Proving the ground-state spin of a square-planar d⁷ complex as the crystal field varies

The cluster has seven orbitals and 11 electrons, with model parameters in eV:
- ion A: orbitals xz, yz, xy, z² and x²−y² at ε = −21.8, with x²−y² raised by 1; U = 5, J = 0.8
- ligand L: orbitals z² and x²−y² at ε = 0; no interaction
Each atom has Σ εᵢnᵢ + U Σ nᵢ↑nᵢ↓, plus Kanamori's (U − 5J/2)nᵢnⱼ − 2J Sᵢ·Sⱼ + J(c†ᵢ↑c†ᵢ↓cⱼ↓cⱼ↑ + h.c.) for each pair of its orbitals. The hopping −t Σσ (c†ᵢσ cⱼσ + h.c.) has t = 0.8 for A(z²)–L(z²); t = 1.36 for A(x²−y²)–L(x²−y²). Ligand orbitals are named after the d orbitals whose symmetry they share.

Let H(λ) be this Hamiltonian with λ eV added to the levels of A(z²) and A(x²−y²). E(S) is the finite model's lowest energy with 11 electrons and total spin S. Which spin is lowest at each point of 0 ≤ λ ≤ 1.5?

Lower bounds are rounded down, intervals where the spin is proved are rounded inwards, and those that contain a crossing outwards. Percentages come from the printed intervals.

Values on a grid prove nothing in between, but each E is a minimum of functions linear in λ, and so is concave. It therefore lies above the chord through any two lower bounds, between their points, and below the straight line ⟨H(λ)⟩ of any one trial state, whose slope is that state's occupation of the raised orbitals. The lower bounds below come from verified Cholesky factorizations (the numbers of multiplets are 112 for S = 1/2 and 35 for S = 3/2; 0.1 s in all), and the lines from the lowest state at each point, rounded upwards.

λ | E(1/2) ≥ | line above E(1/2) | E(3/2) ≥ | line above E(3/2)
0 | −86.1363 | −86.1362 + 1.6543λ | −86.5806 | −86.5805 + 2.2138λ
0.7 | −85.0208 | −86.0949 + 1.5346λ | −85.0527 | −86.5615 + 2.1556λ
0.75 | −84.9443 | −86.089 + 1.5265λ | −84.9450 | −86.5591 + 2.1523λ
1.5 | −83.8427 | −85.9639 + 1.4142λ | −83.3469 | −86.5152 + 2.1123λ

The lines above E(3/2) from λ = 0 and 0.7 meet at λ ≈ 0.32646, at a height of −85.8578. The rival chord, under E(1/2), is at −85.6161 there and clears both ends too, so S = 3/2 on that whole interval. Between λ = 1.5 and 0.75, the chord under E(3/2) minus the line −85.9639 + 1.4142λ above E(1/2) goes from 0.4957 to −0.04175, which gives S = 1/2 from 1.5 down to 0.809. The points were chosen one at a time, each near the middle of a long stretch that was still open. Using every interval's chords and the lines from its two ends, they decide this much:

point added | proved | share of the range left open
0 and 1.5 | S = 3/2 on (0, 0.64); S = 1/2 on (0.84, 1.5) | 13%
0.7 | S = 3/2 on (0, 0.746); S = 1/2 on (0.754, 1.5) | 0.53%
0.75 | S = 3/2 on (0, 0.7508); S = 1/2 on (0.7515, 1.5) | 0.047%

The quartet and the doublet cross somewhere in 0.7508 ≤ λ ≤ 0.7515. At λ = 0.75 their lines' slopes are 2.1523 and 1.5265, so raising λ favours the doublet.